Ground-state bootstrap of a Fermi–Pasta–Ulam–Tsingou chain with fixed ends

On the whole of ℝ³, with ħ = 1, H = ½(p_x² + p_y² + p_z²) + V and
  V = −0.5[x² + (y − x)² + (z − y)² + z²] + 0.5[x³ + (y − x)³ + (z − y)³ − z³] + 0.25[x⁴ + (y − x)⁴ + (z − y)⁴ + z⁴].
Bound the ground energy E₀ on both sides.

Bounds, including derived ones, are rounded outwards (lower ones down, upper ones up). Widths and growth factors come from the printed numbers.

Expanded, V = 0.5x⁴ − x³y + 1.5x²y² − xy³ + 0.5y⁴ − y³z + 1.5y²z² − yz³ + 0.5z⁴ + 1.5x²y − 1.5xy² + 1.5y²z − 1.5yz² − x² + xy − y² + yz − z². The ground state is invariant under (x, y, z) → (−z, −y, −x). The partial derivatives of V are
  V_x = 2x³ − 3x²y + 3xy² − y³ + 3xy − 1.5y² − 2x + y
  V_y = −x³ + 3x²y − 3xy² + 2y³ − 3y²z + 3yz² − z³ + 1.5x² − 3xy + 3yz − 1.5z² + x − 2y + z
  V_z = −y³ + 3y²z − 3yz² + 2z³ + 1.5y² − 3yz + y − 2z
Stationarity, ⟨[H, O]⟩ = 0, gives
  O = xp_x: ⟨p_x²⟩ = 2⟨x⁴⟩ − 3⟨x³y⟩ + 3⟨x²y²⟩ − ⟨xy³⟩ + 3⟨x²y⟩ − 1.5⟨xy²⟩ − 2⟨x²⟩ + ⟨xy⟩
  O = yp_y: ⟨p_y²⟩ = −⟨x³y⟩ + 3⟨x²y²⟩ − 3⟨xy³⟩ + 2⟨y⁴⟩ − 3⟨y³z⟩ + 3⟨y²z²⟩ − ⟨yz³⟩ + 1.5⟨x²y⟩ − 3⟨xy²⟩ + 3⟨y²z⟩ − 1.5⟨yz²⟩ + ⟨xy⟩ − 2⟨y²⟩ + ⟨yz⟩
  O = p_x: 2⟨x³⟩ − 3⟨x²y⟩ + 3⟨xy²⟩ − ⟨y³⟩ + 3⟨xy⟩ − 1.5⟨y²⟩ − 2⟨x⟩ + ⟨y⟩ = 0
  O = xp_y − yp_x: −⟨x⁴⟩ + ⟨x³y⟩ − ⟨xy³⟩ − 3⟨xy²z⟩ + 3⟨xyz²⟩ − ⟨xz³⟩ + ⟨y⁴⟩ + 1.5⟨x³⟩ − 3⟨x²y⟩ − 3⟨xy²⟩ + 3⟨xyz⟩ − 1.5⟨xz²⟩ + 1.5⟨y³⟩ + ⟨x²⟩ + ⟨xz⟩ − ⟨y²⟩ = 0
  O = yp_z − zp_y: ⟨x³z⟩ − 3⟨x²yz⟩ + 3⟨xy²z⟩ − ⟨y⁴⟩ + ⟨y³z⟩ − ⟨yz³⟩ + ⟨z⁴⟩ − 1.5⟨x²z⟩ + 3⟨xyz⟩ + 1.5⟨y³⟩ − 3⟨y²z⟩ − 3⟨yz²⟩ + 1.5⟨z³⟩ − ⟨xz⟩ + ⟨y²⟩ − ⟨z²⟩ = 0
So E₀ = ⟨ε⟩, with ε = 1.5x⁴ − 3x³y + 4.5x²y² − 3xy³ + 1.5y⁴ − 3y³z + 4.5y²z² − 3yz³ + 1.5z⁴ + 3.75x²y − 3.75xy² + 3.75y²z − 3.75yz² − 2x² + 2xy − 2y² + 2yz − 2z².

Every state has ⟨O†O⟩ ≥ 0, and the ground state also has ⟨O†[H, O]⟩ ≥ 0, as O cannot lower its energy. For O = ∂_x + W, with a polynomial W, these are ⟨P⟩ ≥ 0 and ⟨N⟩ ≥ 0, where
  P = xV_x + W² − W_x, N = ½V_xx − 2WV_x + 0.5|∇W|², and likewise in the other variables.

From below:
  O = ∂_x − 0.45 + 0.92x − 0.27y − 0.06z + 0.38x² + 0.52xy + 0.07xz − 0.28y² + 0.04yz − 0.08z²: P₁ = 2.1444x⁴ − 2.6048x³y + 0.0532x³z + 3.0576x²y² + 0.1032x²yz − 0.0559x²z² − 1.2912xy³ + 0.0024xy²z − 0.0776xyz² − 0.0112xz³ + 0.0784y⁴ − 0.0224y³z + 0.0464y²z² − 0.0064yz³ + 0.0064z⁴ + 0.6992x³ + 3.7516x²y + 0.0832x²z − 2.296xy² − 0.0266xyz − 0.1556xz² + 0.1512y³ + 0.012y²z + 0.0384yz² + 0.0096z³ − 1.4956x² + 0.0352xy − 0.1734xz + 0.3249y² − 0.0036yz + 0.0756z² − 1.588x − 0.277y − 0.016z − 0.7175
  O = ∂_y − 0.37x + y − 0.37z + 0.63x² − 0.91xy + 0.91yz − 0.63z²: P₂ = 0.3969x⁴ − 2.1466x³y + 3.8281x²y² + 1.1466x²yz − 0.7938x²z² − 3xy³ − 1.6562xy²z + 1.1466xyz² + 2y⁴ − 3y³z + 3.8281y²z² − 2.1466yz³ + 0.3969z⁴ − 0.4662x³ + 3.4334x²y − 0.4662x²z − 4.82xy² + 0.4662xz² + 4.82y²z − 3.4334yz² + 0.4662z³ + 0.1369x² + 0.26xy + 0.2738xz − y² + 0.26yz + 0.1369z² + 0.91x − 0.91z − 1
  O = ∂_z + 0.45 − 0.06x − 0.27y + 0.92z + 0.08x² − 0.04xy − 0.07xz + 0.28y² − 0.52yz − 0.38z²: P₃ = 0.0064x⁴ − 0.0064x³y − 0.0112x³z + 0.0464x²y² − 0.0776x²yz − 0.0559x²z² − 0.0224xy³ + 0.0024xy²z + 0.1032xyz² + 0.0532xz³ + 0.0784y⁴ − 1.2912y³z + 3.0576y²z² − 2.6048yz³ + 2.1444z⁴ − 0.0096x³ − 0.0384x²y + 0.1556x²z − 0.012xy² + 0.0266xyz − 0.0832xz² − 0.1512y³ + 2.296y²z − 3.7516yz² − 0.6992z³ + 0.0756x² − 0.0036xy − 0.1734xz + 0.3249y² + 0.0352yz − 1.4956z² + 0.016x + 0.277y + 1.588z − 0.7175
  ε − 0.5P₁ − 0.5P₂ − 0.5P₃ = 0.22615x⁴ − 0.6211x³y − 0.021x³z + 1.03395x²y² − 0.5861x²yz + 0.4528x²z² − 0.8432xy³ + 0.8257xy²z − 0.5861xyz² − 0.021xz³ + 0.4216y⁴ − 0.8432y³z + 1.03395y²z² − 0.6211yz³ + 0.22615z⁴ − 0.1117x³ + 0.1767x²y + 0.1137x²z − 0.186xy² − 0.1137xz² + 0.186y²z − 0.1767yz² + 0.1117z³ − 1.35845x² + 1.8542xy + 0.0365xz − 1.8249y² + 1.8542yz − 1.35845z² + 0.331x − 0.331z + 1.2175
This is −1.05 plus a sum of squares, whose exact Gram matrix has size 9.
Hence E₀ ≥ −1.05.

From above:
  O = ∂_x + 2.3x: N₄ = −9.2x⁴ + 13.8x³y − 13.8x²y² + 4.6xy³ − 13.8x²y + 6.9xy² + 12.2x² − 7.6xy + 1.5y² + 1.5y + 1.645
  O = ∂_y + 3.3y: N₅ = 6.6x³y − 19.8x²y² + 19.8xy³ − 13.2y⁴ + 19.8y³z − 19.8y²z² + 6.6yz³ − 9.9x²y + 19.8xy² − 19.8y²z + 9.9yz² + 1.5x² − 9.6xy + 16.2y² − 9.6yz + 1.5z² − 1.5x + 1.5z + 4.445
  O = ∂_z + 2.3z: N₆ = 4.6y³z − 13.8y²z² + 13.8yz³ − 9.2z⁴ − 6.9y²z + 13.8yz² + 1.5y² − 7.6yz + 12.2z² − 1.5y + 1.645
  −ε − 0.18N₄ − 0.12N₅ − 0.18N₆ − 0.07V_x + 0.07V_z = 0.156x⁴ − 0.276x³y + 0.36x²y² − 0.204xy³ + 0.084y⁴ − 0.204y³z + 0.36y²z² − 0.276yz³ + 0.156z⁴ − 0.14x³ + 0.132x²y − 0.078xy² + 0.078y²z − 0.132yz² + 0.14z³ − 0.376x² + 0.31xy − 0.274y² + 0.31yz − 0.376z² + 0.32x − 0.32z − 1.1256
This is −2 plus a sum of squares, whose exact Gram matrix has size 9.
Hence E₀ ≤ 2.

Give weight 1 to x, y and z and weight 2 to each momentum. Both conditions, for all O up to a total weight, and stationarity, for products of two such O, form a semidefinite program in the moments. Its least and greatest ⟨H⟩ bound E₀, and its duals are checked exactly. The width between the bounds is relative to the zero-point energy, E₀ − min V ≈ 2.47.

constraints | free moments | lower | upper | width | seconds
⟨V⟩ with position moments only | 18 | −2.2501 | none | — | 0.02
weight 2, without ⟨O†[H, O]⟩ ≥ 0 | 16 | −0.85 | none | — | 0.02
weight 2 (13 operators) | 24 | −0.85 | 1.41 | 0.91 | 0.04
weight 3 (32 operators) | 68 | 0.27 | 0.86 | 0.24 | 0.3
weight 4 (71 operators) | 135 | 0.3835 | 0.57 | 0.076 | 4
weight 5 (140 operators) | 274 | 0.386411 | 0.3903 | 0.0016 | 55

Trial states give E₀ ≤ 0.61 (Hartree product) and E₀ ≤ 0.386463 (24 oscillator states a variable). The bootstrap's upper bound passes the first at weight 4.

With constraints left out at weight 3, each bound's distance from the opposite end of the best interval, [0.386411, 0.386463], grows by the factor in brackets:

restriction | lower | upper
no O above weight 2 mixes variables | −0.27 (×5.6) | 1.09 (×1.5)
no O above weight 2 mixes three variables | 0.27 (×1.0) | 0.86 (×1.0)
⟨O†[H, O]⟩ ≥ 0 only to weight 2, stationarity kept | −0.85 (×11) | 1.41 (×2.2)
no O of weight 3 acts on x or z | −0.73 (×9.6) | 1.39 (×2.1)
no O of weight 3 acts on y | −0.54 (×8.0) | 1.07 (×1.4)

The same constraints bound other means. The further columns are uncertified.

mean of | certified at weight 3 | a loose optimum at weight 2, without ⟨O†[H, O]⟩ ≥ 0 | Hartree product state
x | [−0.35, 0.48] | 0.12 | 0.44
x² | [0.53, 1.40] | 1.34 | 0.54
y² | [0.54, 1.51] | 1.69 | 0.50
xy | [0.06, 1.05] | 0.69 | 0 within 10⁻⁴
xz | [−0.3, 0.9] | 0.32 | −0.19
x⁴ | [0.7, 3.9] | 2.57 | 0.68
p_x² | [0.56, 1.02] | 0.50 | 0.77

The covariance of x and y is in [0.06, 1.05], so they are correlated. The variance of x is at least 0.299, so the dipole sum rule makes its polarizability at least 4 × 0.299² ≥ 0.357. The harmonic approximation min V + ½Σω, with min V ≈ −2.082 and ω ≈ 1.16, 2.22, 3.41, gives 1.313, which is provably too high.